Which solvable potential comes closest to a sum of two powers in two dimensions?

In the continuum in two dimensions, H = −∇² + V(r) (ħ = 1, mass ½), with V(r) = r^(3/2) + 0.2r. With n radial nodes, bound the levels (n = 0, |m| = 1), (n = 1, m = 0), (n = 0, |m| = 2) and (n = 1, |m| = 1) by pointwise comparison with solvable potentials. Errors, in brackets, are relative to the kinetic energy.

Bounds are rounded outwards (lower ones down, upper ones up). Errors and the gap come from the printed numbers.

Let U be V plus the centrifugal term. If U − W ≥ c everywhere, min–max puts each level above c plus W's level, and U − W ≤ c puts it below. Each c is proved in interval arithmetic, for rounded parameters. Only some of the forms tried are listed. On each side the last is the best, leaving aside any that barely improves on a simpler one. Errors are measured from the middle of the node count's interval.

For n = 0, |m| = 1, U = r^(3/2) + 0.2r + 0.75/r², and a validated node count gives 3.7955 < E < 3.7956, with a kinetic energy near 1.58.
- The Coulomb form, W = s(s − 1)/r² − b/r, has the level −b²/(2n + 2s)². With s = 1.5 and b = 3.42: W = 0.75/r² − 3.42/r and U − W ≥ 4.371, tightest at r ≈ 1.3. Adding −(3.42/3)² ≈ −1.300 gives E ≥ 3.07 (46%).
- The Pöschl–Teller form, W = α²s(s − 1)/sinh²(αr) − α²b(b + 1) sech²(αr), has the level −α²(b − s − 2n)² if b > s + 2n. With α = 0.27, s = 1.46 and b = 12: W = 0.04895964/sinh²(0.27r) − 11.3724 sech²(0.27r) and U − W ≥ 11.8717, tightest at r ≈ 0.82 and 2.0. Adding −(0.27·10.54)² ≈ −8.0986 gives E ≥ 3.773 (1.4%).
- From below, the search found no gain from moving s away from 1.5 in the Coulomb form.
- The oscillator form, W = s(s − 1)/r² + b²r², has the level b(4n + 2s + 1). With s = 1.5 and b = 0.813: W = 0.75/r² + 0.660969r² and U − W ≤ 0.652, tightest at r ≈ 1.6. Adding 0.813·4 ≈ 3.252 gives E ≤ 3.91 (7.2%).
- From above, the search found no gain from moving s away from 1.5 in the oscillator form.
The gap is 8.7%. This is how far the two best curves lie from U:
r | 0.51 | 0.91 | 1.4 | 2.1 | 2.8
probability inside r | 2% | 15% | 47% | 86% | 98%
Pöschl–Teller, below | 0.072 | 0.002 | 0.011 | 0.002 | 0.131
oscillator, above | 0.358 | 0.149 | 0.011 | 0.104 | 0.589

For n = 1, m = 0, U = r^(3/2) + 0.2r − 0.25/r², and a validated node count gives 5.251 < E < 5.252, with a kinetic energy near 2.20.
- Pöschl–Teller, with α = 0.31, s = 0.5 and b = 9.98: W = −0.024025/sinh²(0.31r) − 10.53067644 sech²(0.31r) and U − W ≥ 10.519, tightest at r ≈ 0 and 2.3. Adding −(0.31·7.48)² ≈ −5.377 gives E ≥ 5.14 (5.1%).
- Oscillator, with s = 0.5 and b = 0.764: W = −0.25/r² + 0.583696r² and U − W ≤ 0.894, tightest at r ≈ 2.0. Adding 0.764·6 ≈ 4.584 gives E ≤ 5.48 (10%).

For n = 0, |m| = 2, U = r^(3/2) + 0.2r + 3.75/r², and a validated node count gives 5.3747 < E < 5.3748, with a kinetic energy near 2.25.
- Coulomb, with s = 2.5 and b = 7.01: W = 3.75/r² − 7.01/r and U − W ≥ 6.668, tightest at r ≈ 1.8. Adding −(7.01/5)² ≈ −1.966 gives E ≥ 4.70 (30%).
- Pöschl–Teller, with α = 0.21, s = 2.44 and b = 18.7: W = 0.15494976/sinh²(0.21r) − 16.245999 sech²(0.21r) and U − W ≥ 17.0175, tightest at r ≈ 2.4. Adding −(0.21·16.26)² ≈ −11.6595 gives E ≥ 5.358 (0.74%).
- Oscillator, with s = 2.5 and b = 0.765: W = 3.75/r² + 0.585225r² and U − W ≤ 0.888, tightest at r ≈ 2.0. Adding 0.765·6 ≈ 4.590 gives E ≤ 5.48 (4.7%).
- The trigonometric Rosen–Morse form, W = s(s − 1)α²/sin²(αr) − bα cot(αr), has the level −b²/(2n + 2s)² + α²(n + s)² inside a wall at π/α. With α = 0.6, s = 3.19 and b = 6.47: W = 2.514996/sin²(0.6r) − 3.882 cot(0.6r) and U − W ≤ 2.8018, tightest at r ≈ 1.2 and 2.4. Adding 1.914² − (6.47/6.38)² ≈ 2.6350 gives E ≤ 5.437 (2.8%).

For n = 1, |m| = 1, U = r^(3/2) + 0.2r + 0.75/r², and a validated node count gives 6.7218 < E < 6.7219, with a kinetic energy near 2.82.
- Pöschl–Teller, with α = 0.21, s = 1.46 and b = 19.1: W = 0.02961756/sinh²(0.21r) − 16.930431 sech²(0.21r) and U − W ≥ 17.4651, tightest at r ≈ 0.71 and 2.8. Adding −(0.21·15.64)² ≈ −10.7873 gives E ≥ 6.677 (1.6%).
- Trigonometric Rosen–Morse, with α = 0.64, s = 2.16 and b = 5.06: W = 1.02629376/sin²(0.64r) − 3.2384 cot(0.64r) and U − W ≤ 3.544, tightest at r ≈ 0.76 and 2.9. Adding 2.0224² − (5.06/6.32)² ≈ 3.449 gives E ≤ 7.00 (9.9%).
- Oscillator, with s = 1.5 and b = 0.73: W = 0.75/r² + 0.5329r² and U − W ≤ 1.13, tightest at r ≈ 2.3. Adding 0.73·8 ≈ 5.840 gives E ≤ 6.97 (8.8%).

By these comparisons, the step from (n = 0, |m| = 1) up to (n = 1, m = 0) is between 1.23 and 1.71, which proves their order.